Density-matrix conditions for a pentagonal pyramid in the attractive Hubbard model

The six sites have one orbital each, and the 10 bonds are 1–2–3–4–5–6, 1–5, 1–6, 2–6, 3–6 and 4–6. The Hamiltonian is H = −t Σ hᵢⱼ + Σ εᵢnᵢ + U Σ nᵢ↑nᵢ↓, where hᵢⱼ = Σσ (c†ᵢσ cⱼσ + h.c.) hops along a bond. Here t = 1 and U = −6, so energies are in units of t. The site energy εᵢ is 2 on site 6, and 0 elsewhere.

We bound E₀, the lowest energy of this finite lattice model with six electrons and any spin, by minimizing ⟨H⟩ under conditions that every two-electron density matrix obeys. The dual solutions are verified in interval arithmetic.

Bounds are rounded outwards (lower ones down, upper ones up, after a tiny safety margin that can shift even round values). Gaps, gains and their percentages come from the printed numbers.

The one-electron levels are −3, −0.618 (twice), 1.618 (twice) and 3, so six free electrons close a shell below a gap of 2.236. The best determinant found gives E₀ ≤ −20.265 and a Lanczos vector of spin 0 over 400 determinants gives E₀ ≤ −21.206, a correlation energy of 0.941.

Averaged over spin rotations and the 10 permutations of the sites that preserve H, the one- and two-electron density matrices have 56 distinct entries, which fix ⟨H⟩ and are tied by ⟨Σnᵢ⟩ = 6 and ⟨c†c(Σnᵢ − 6)⟩ = 0. Condition D asks for ⟨A†A⟩ ≥ 0 for every combination A of products cc, which gives blocks of 21 singlet and 15 triplet pairs. Alone, it lets all 15 electron pairs take the ground state of two electrons with the one-body terms divided by 5. That energy is at least −6.0718 for a singlet and −0.7237 for a triplet, so E₀ ≥ 15×(−6.0718) = −91.0770.

Q does the same for c†c†, and G for c†c less a constant, with 36 charge and 36 spin operators. T1 and T2 ask for ⟨A†A + AA†⟩ ≥ 0 with A made of ccc or of c†cc, in which three-electron terms cancel; T2 has 216 spin-½ and 90 spin-3/2 operators. Symmetry splits the blocks further.

conditions | largest block | seconds | E₀ ≥ | gap/correlation energy
DQ | 13 | 0.02 | −88.001 | 7098%
DG | 20 | 0.05 | −21.528 | 34%
DQG | 20 | 0.05 | −21.411 | 22%
DQG + T1 | 36 | 0.1 | −21.337 | 14%
DQG + T2 terms within a bond | 37 | 0.08 | −21.396 | 20%
DQG + T2 terms on any two sites | 52 | 0.1 | −21.306 | 11%
DQG + T1 + T2 | 112 | 0.5 | −21.226 | 2.1%

The optima found violate the missing conditions by these lowest eigenvalues, for A with a unit vector of coefficients over distinct products of spin orbitals.

optimum | Q (singlet, triplet) | G (charge, spin) | T1 (spin ½, 3/2) | T2 (spin ½, 3/2)
D | −0.49, −0.43 | −2.8, −3.2 | −1.1, −1.1 | −3.2, −3.2
DQ | imposed | ≈ 0, −2.0 | −0.50, −0.50 | −2.0, −2.0
DG | −0.052, −0.028 | imposed | −0.063, −0.031 | −0.12, −0.069
DQG | imposed | imposed | −0.027, −0.0079 | −0.045, −0.027
DQG + T1 | imposed | imposed | imposed | −0.015, −0.0096

A most violated T2 operator at the DQG optimum has 0.5%, 32.8% and 66.7% of its weight on one, two and three sites. Of the 0.185 that T1 and T2 gain together, T1 alone brings 40% and T2 within bonds 8%. Taking one block out of DQG lowers its unrounded bound by 66.589 for G's spin block, 0.043 for G's charge block, 0.038 for Q's singlets, 0.014 for D's singlets and 0.011 for Q's triplets, and by under 0.001 for D's triplets. Some of the uncertified optimal moments compare with the symmetry-averaged trial state's as follows.

moment | DQ | DQG | all five | trial state
⟨n₁⟩ | 1.000 | 1.158 | 1.170 | 1.171
⟨n₆⟩ | 1.000 | 0.208 | 0.149 | 0.143
⟨n₁↑n₁↓⟩ | 2.500 | 0.505 | 0.509 | 0.509
⟨n₆↑n₆↓⟩ | 2.500 | 0.049 | 0.019 | 0.015
⟨h₁₂⟩ | 0.000 | 0.814 | 0.801 | 0.801
⟨h₁₆⟩ | 0.000 | 0.461 | 0.429 | 0.424
⟨S₁·S₂⟩ | 0.000 | −0.040 | −0.042 | −0.043
⟨S₁·S₆⟩ | 0.000 | −0.017 | −0.017 | −0.017
natural occupation 2 | 1.000 | 1.647 | 1.633 | 1.633
natural occupation 3 | 1.000 | 1.647 | 1.633 | 1.633
natural occupation 4 | 1.000 | 0.409 | 0.440 | 0.442
natural occupation 5 | 1.000 | 0.409 | 0.440 | 0.442

As U varies, the first three rungs give these lower bounds.

U | best determinant | trial spin | E₀ ≤ | DQ | DG | DQG | last gap/correlation energy
−4 | −15.307 | 0 | −16.326 | −58.001 | −16.557 | −16.473 | 14%
1 | −6.846 | 0 | −6.912 | −7.048 | −6.942 | −6.935 | 35%
2 | −5.234 | 0 | −5.495 | −5.926 | −5.623 | −5.594 | 38%
4 | −2.047 | 0 | −3.085 | −4.287 | −3.603 | −3.526 | 42%
8 | 0.267 | 0 | −0.311 | −2.463 | −1.388 | −1.298 | 171%
16 | 1.128 | 0 | 0.768 | −0.994 | 0.133 | 0.180 | 163%